The best order of 6 unequal screened charges in a linear harmonic trap

6 classical particles move on the x axis: 4 of kind A (charge q = 2, trap energy 0.5x²) and 2 of kind B (charge q = 3, trap energy 0.5x²). A pair at distance r adds qq′ exp(−r)/r. Find the order in the ground state, and enclose its energy E₀.

Bounds, including the cost of other orders, are rounded outwards (lower ones down, upper ones up), and the closest rival's energy down and its slack up. Percentages come from the printed bounds.

Clusters first. Write each trap energy as kx²/2. The k total 6, so Lagrange's identity bounds the trap energy below by Σ_pairs kk′r²/12, and each pair can be minimized alone.
pair | number | energy | best r | minimum
AA | 6 | (1/12)r² + 4 exp(−r)/r | 2.092 | 0.6007
AB | 8 | (1/12)r² + 6 exp(−r)/r | 2.289 | 0.7023
BB | 1 | (1/12)r² + 9 exp(−r)/r | 2.496 | 0.8163
So E₀ ≥ 10.03. The sum of a triple's three such pair energies has the minimum (certified as below) AAA 2.337 (×4), AAB 2.559 (×12), BAB 2.789 (×4). Each pair lies in 4 triples, and dividing the total by 4 gives E₀ ≥ 12.80. The 15 clusters of 4, divided by 6, give 15.04. The 6 clusters of 5, divided by 4, give 16.92.

In a fixed order each pair energy is convex in x′ − x, so it lies above its tangent at trial positions, a constant force qq′ e⁻ʳ(1 + r)/r². The particles then decouple. With G the net force on one from the others, minimizing kx²/2 − Gx gives E ≥ E_trial − Σ (kx − G)²/(2k) for that whole order. Take BAAAAB at −2.75, −1.45, −0.47, 0.47, 1.45, 2.75. For each later particle, a row gives the distance, the pair energy and the force on that particle.
B₁ | 1.3, 1.2578, 2.2254 | 2.28, 0.2692, 0.3872 | 3.22, 0.0745, 0.0976 | 4.2, 0.0214, 0.0265 | 5.5, 0.0067, 0.0079
A₂ | 0.98, 1.5319, 3.095 | 1.92, 0.3054, 0.4645 | 2.9, 0.0759, 0.1021 | 4.2, 0.0214, 0.0265
A₃ | 0.94, 1.6622, 3.4306 | 1.92, 0.3054, 0.4645 | 3.22, 0.0745, 0.0976
A₄ | 0.98, 1.5319, 3.095 | 2.28, 0.2692, 0.3872
A₅ | 1.3, 1.2578, 2.2254
particle | G | kx | slack
B₁ | −2.7446 | −2.75 | 1.5×10⁻⁵
A₂ | −1.4627 | −1.45 | 8.1×10⁻⁵
A₃ | −0.5105 | −0.47 | 0.00082
A₄ | 0.5105 | 0.47 | 0.00082
A₅ | 1.4627 | 1.45 | 8.1×10⁻⁵
B₆ | 2.7446 | 2.75 | 1.5×10⁻⁵
The rows' pair energies sum to 1.6296 + 1.9346 + 2.0421 + 1.8011 + 1.2578, and the trap adds 9.8859. The minimum for BAAAAB is therefore in [18.5492, 18.5512].

trial for BAAAAB | lower | upper | gap/E₀
equal spacing 1.1 from −2.75, matched to the equilibrium | 11.1 | 19.1 | 43%
equilibrium rounded to 0.1 | 18.35 | 18.58 | 1.2%
equilibrium rounded to 0.01 | 18.5492 | 18.5512 | 0.011%
equilibrium rounded to 0.001 | 18.5510053 | 18.5510146 | 5.0×10⁻⁵%
Measured from the final upper bound, the cluster bounds leave 46%, 31%, 19% and 8.8%.

The closest rival, ABAAAB, taken at −2.8, −1.55, −0.43, 0.51, 1.49, 2.78, has the unbalanced forces 0.022, 0.006, −0.031, 0.041, −0.062, 0.024, so it can't go below its energy less its slack, 19.281 − 0.004 = 19.277. Certifying all 9 orders (up to reflection) at their equilibria, in interval arithmetic, took 0.01 s.
rank | order | spacings | E, at least
1 | BAAAAB | 1.30, 0.98, 0.94, 0.98, 1.30 | 18.5510140
2 | ABAAAB | 1.25, 1.12, 0.94, 0.98, 1.29 | 19.281
3 | AAAABB | 1.12, 0.98, 0.94, 1.12, 1.43 | 19.328
4 | AABAAB | 1.12, 1.10, 1.07, 0.97, 1.29 | 19.59
5 | AAABAB | 1.12, 0.97, 1.07, 1.10, 1.29 | 19.60
6 | ABAABA | 1.24, 1.11, 0.94, 1.11, 1.24 | 20.02
7 | AABABA | 1.11, 1.10, 1.07, 1.11, 1.24 | 20.34
8 | AAABBA | 1.11, 0.97, 1.06, 1.25, 1.23 | 20.39
9 | AABBAA | 1.11, 1.09, 1.20, 1.09, 1.11 | 20.70
The first equilibrium's energy is at most 18.5510141. So 18.5510140 ≤ E₀ ≤ 18.5510141, and the ground state is BAAAAB. Any inequivalent order costs at least 0.72 more, about 3.9% of E₀.